Weighted clusters for the spin-1/2 XY model on the Cairo pentagonal lattice, J = (1, 1), Δ = 0

Spins 1/2 sit on the infinite Cairo pentagonal lattice (the dual of the tiling 3².4.3.4). Its 2D cell has six sites (A1, A2, B1 to B4), and B2(0,−1) is B2 shifted by (0,−1) cells. Each cell's ten bonds form two symmetry classes:
class 1, J₁ = 1: A1–B1, A1–B2(0,−1), A1–B3, A1–B4, A2–B1(1,0), A2–B2, A2–B3, A2–B4(1,1) (making a connected net)
class 2, J₂ = 1: B1–B2, B3–B4(1,0) (making dimers)
H = Σ J (SˣᵢSˣⱼ + SʸᵢSʸⱼ + Δ SᶻᵢSᶻⱼ) counts each bond once, with Δ = 0 and ħ = 1. Bound the ground-state energy per site, e.

Bounds are rounded outwards (lower ones down, upper ones up). Unless stated otherwise, gaps and percentages come from the printed numbers.

Let t₁, t₂ be the means of ⟨SˣSˣ + SʸSʸ⟩ over each class and z₁, z₂ those of ⟨SᶻSᶻ⟩ over each class. Then e = (4/3)t₁ + (1/3)t₂. One bond splits by its total Sᶻ, with levels −0.5, 0.5, 0. Term by term, e ≥ −(5/3) × 0.5 > −0.8334.

Any state bounds e from above. These repeat a unit along the given cell vectors, perhaps with commuting or disjoint gates on top, so that interval arithmetic can evaluate them on the infinite lattice.
optimized unit | repeated by | e ≤
twelve unentangled spins | (1,1) (1,−1) | −0.3190
twelve spins with 20 commuting gates exp(−iθSᶻSᶻ), one a bond, in local axes | (1,1) (1,−1) | −0.3529
one 12-site cluster | (1,1) (1,−1) | −0.3487
one 12-site cluster joined by three 4-site gates | (1,1) (1,−1) | −0.3603

For Anderson's cluster bound, spread one cell's total couplings, 8 for t₁, 2 for t₂, 0 for z₁ and 0 for z₂, over the matching terms in a cluster, to make an operator W. Averaged over its symmetry copies, ⟨W⟩ = 6e in the ground state, so e ≥ λ/6 for its lowest eigenvalue λ. The weights can be tuned, and other terms added with weights that cancel over equivalent places, since neither changes that average. These are six of 50 clusters tried with tuned weights, each the best trade-off of bound and simplicity in its size range, except V, picked as a weaker contrast:
I, B1 with two of its three neighbours and two further sites: B1, A1, A2(−1,0), B4, B3(−1,0)
II, A1 with its four neighbours and two further sites: A1, B1, B2(0,−1), B3, B4, B1(0,−1), A2(−1,−1)
III, A1 with its four neighbours and four further sites: A1, B1, B2(0,−1), B3, B4, B1(0,−1), A2(−1,−1), B2, A2
IV, B1 with its three neighbours and eight further sites: B1, B2, A1, A2(−1,0), B3, B4(0,1), A2, A1(0,1), B4, B3(−1,0), B2(−1,0), B2(0,−1)
V, a class-2 bond with its four neighbours and six further sites: B1, B2, A1, A2, A1(0,1), A2(−1,0), B3, B4(0,1), B4, B3(−1,0), B3(0,1), B4(1,1)
VI, B1 with its three neighbours and ten further sites: B1, B2, A1, A2(−1,0), B3, B4(0,1), A2, A1(0,1), B4, B3(−1,0), B2(−1,0), B2(0,−1), B4(1,0), B3(−1,1)

The table has certified lower bounds on e, with the number of free weights in brackets. The gap is from a row's best bound to the best trial state's energy, relative to that energy's magnitude, 0.3603.
cluster | sites | bonds by class | equal weights | tuned weights | added pair terms | added four-site terms | gap | seconds
I | 5 | 4+1 | −0.4364 | −0.4364 (2) | none free | none free | 21% | <0.1
II | 7 | 6+1 | −0.4821 | −0.4293 (10) | −0.4183 (22) | −0.4138 (79) | 15% | 0.5
III | 9 | 8+2 | −0.4299 | −0.4171 (6) | −0.4108 (14) | not run | 14% | 0.4
IV | 12 | 12+2 | −0.4578 | −0.3981 (12) | −0.3853 (40) | not run | 6.9% | 4
V | 12 | 12+3 | −0.4344 | −0.4023 (6) | −0.3977 (12) | not run | 10% | 2
VI | 14 | 12+4 | −0.4364 | −0.3966 (14) | −0.3823 (56) | not run | 6.1% | 25
On VI, tuned weights close 52% of the gap from −0.4364 and added pair terms 19%.

Number the sites of IV from 1 to 12. Each row's terms share its weight evenly.
for | terms | equal weight | mean in a ground state of that W | tuned weight
t₁ | 1–3, 1–4 | 4/3 | −0.076 | 2.71
t₁ | 2–7, 2–8 | 4/3 | −0.125 | 1.53
t₁ | 3–5, 4–6 | 4/3 | −0.153 | 1.38
t₁ | 3–9, 4–10 | 4/3 | −0.187 | 1.12
t₁ | 3–12, 4–11 | 4/3 | −0.422 | 0.25
t₁ | 5–7, 6–8 | 4/3 | −0.444 | 1.01
t₂ | 1–2 | 1 | −0.440 | 1.54
t₂ | 9–10 | 1 | −0.429 | 0.46
z₁ | 1–3, 1–4 | 0 | −0.012 | −0.01
z₁ | 2–7, 2–8 | 0 | −0.015 | 0.07
z₁ | 3–5, 4–6 | 0 | −0.030 | −0.25
z₁ | 3–9, 4–10 | 0 | −0.034 | 0.12
z₁ | 3–12, 4–11 | 0 | −0.176 | 0.51
z₁ | 5–7, 6–8 | 0 | −0.199 | −0.44
z₂ | 1–2 | 0 | −0.194 | 0.2
z₂ | 9–10 | 0 | −0.184 | −0.2
Equal weights let t₁ be −0.444 on 5–7 but −0.076 on the equivalent 1–3. Tuning gives these two terms the weights 0.51 and 1.4, and both means become −0.223 in a mixture of the tuned W's lowest states. For total Sᶻ = 0, 1, 2, 3, 4, W's lowest levels are −2.3879, −2.3883, −2.3716, −2.3084, −1.9579, and no other sector goes below the least of them. With these rounded weights, interval Cholesky factorization proves W ≥ −2.3884, so e ≥ −0.3981.

That optimum still tells apart operators that the lattice makes equivalent. Added terms equalize the sets (a), (b) and (c) in turn, each the best of up to four tried, using seven of the 28 further free weights.
set | added terms | mean just before its turn | weight
(a) | SˣSˣ + SʸSʸ on 1–5, 1–6 | 0.043 | −0.29
(a) | SˣSˣ + SʸSʸ on 1–9, 1–10 | 0.049 | 0.3
(a) | SˣSˣ + SʸSʸ on 2–5, 2–6 | 0.028 | −0.76
(a) | SˣSˣ + SʸSʸ on 5–12, 6–11 | 0.162 | 0.38
(a) | SˣSˣ + SʸSʸ on 9–12, 10–11 | 0.190 | 0.37
(b) | SˣSˣ + SʸSʸ on 3–4 | 0.062 | 0.34
(b) | SˣSˣ + SʸSʸ on 3–7, 4–8 | 0.006 | −0.55
(b) | SˣSˣ + SʸSʸ on 7–8 | 0.114 | 0.21
(c) | SˣSˣ + SʸSʸ on 2–9, 2–10 | −0.025 | −0.05
(c) | SˣSˣ + SʸSʸ on 9–11, 10–12 | 0.010 | 0.05
The 16 earlier weights are now 3.16, 1.42, 1.06, 1.31, 1.07, −0.02, 1.77, 0.23, 0, −0.05, 0.07, −0.05, −0.05, 0.08, −0.01, 0.01. With this rounding, W ≥ −2.3233, so e ≥ −0.3873, a gain of 0.0108. With unrounded weights, the three steps bring 63.4%, 35.3% and 1.3% of the gain. The table's −0.3853 comes from a separate certificate, with all 40 free weights tuned to seven decimals.

The best lower bound is the table's entry for VI with added pair terms, whose certificate isn't printed. So −0.3823 ≤ e ≤ −0.3603, which is 0.0413 to 0.0633 below the unentangled state's −0.3190. Diagonalizing 12 sites with periods (1,1) (1,−1) gives an uncertified −0.3828, which the lower bound rules out for the infinite lattice.
uncertified mean | optimum of cluster VI | best trial state | difference × coefficient in e
t₁ | −0.2074 | −0.1881 | 0.0257
t₂ | −0.3172 | −0.3287 | −0.0038
z₁ | −0.0599 | −0.0441 | 0.0000
z₂ | −0.1123 | −0.0950 | 0.0000
The last column adds up to 0.0219, which differs from cluster VI's gap of 0.0220 owing to rounding.

Retuning cluster IV, without added terms, at other values of Δ gives these bounds, beside its uncertified means:
Δ | e ≥ | t₁ | t₂ | z₁ | z₂
−0.6 | −0.3384 | −0.22 | −0.27 | −0.04 | −0.06
−0.4 | −0.3544 | −0.22 | −0.29 | −0.05 | −0.08
−0.2 | −0.3745 | −0.22 | −0.30 | −0.06 | −0.10
0.2 | −0.4246 | −0.22 | −0.30 | −0.08 | −0.12
0.4 | −0.4537 | −0.22 | −0.30 | −0.08 | −0.12
0.8 | −0.5192 | −0.21 | −0.30 | −0.10 | −0.14
Used as a trial state at another Δ, the original ground state has energy e + ((4/3)z₁ + (1/3)z₂)(Δ), which can't be below that row's bound. Since e ≤ −0.3603, Δ = 0.8 gives (4/3)z₁ + (1/3)z₂ ≥ (−0.5192 + 0.3603)/0.8 ≥ −0.199 and Δ = −0.6 gives (4/3)z₁ + (1/3)z₂ ≤ (−0.3384 + 0.3603)/(−0.6) ≤ −0.036.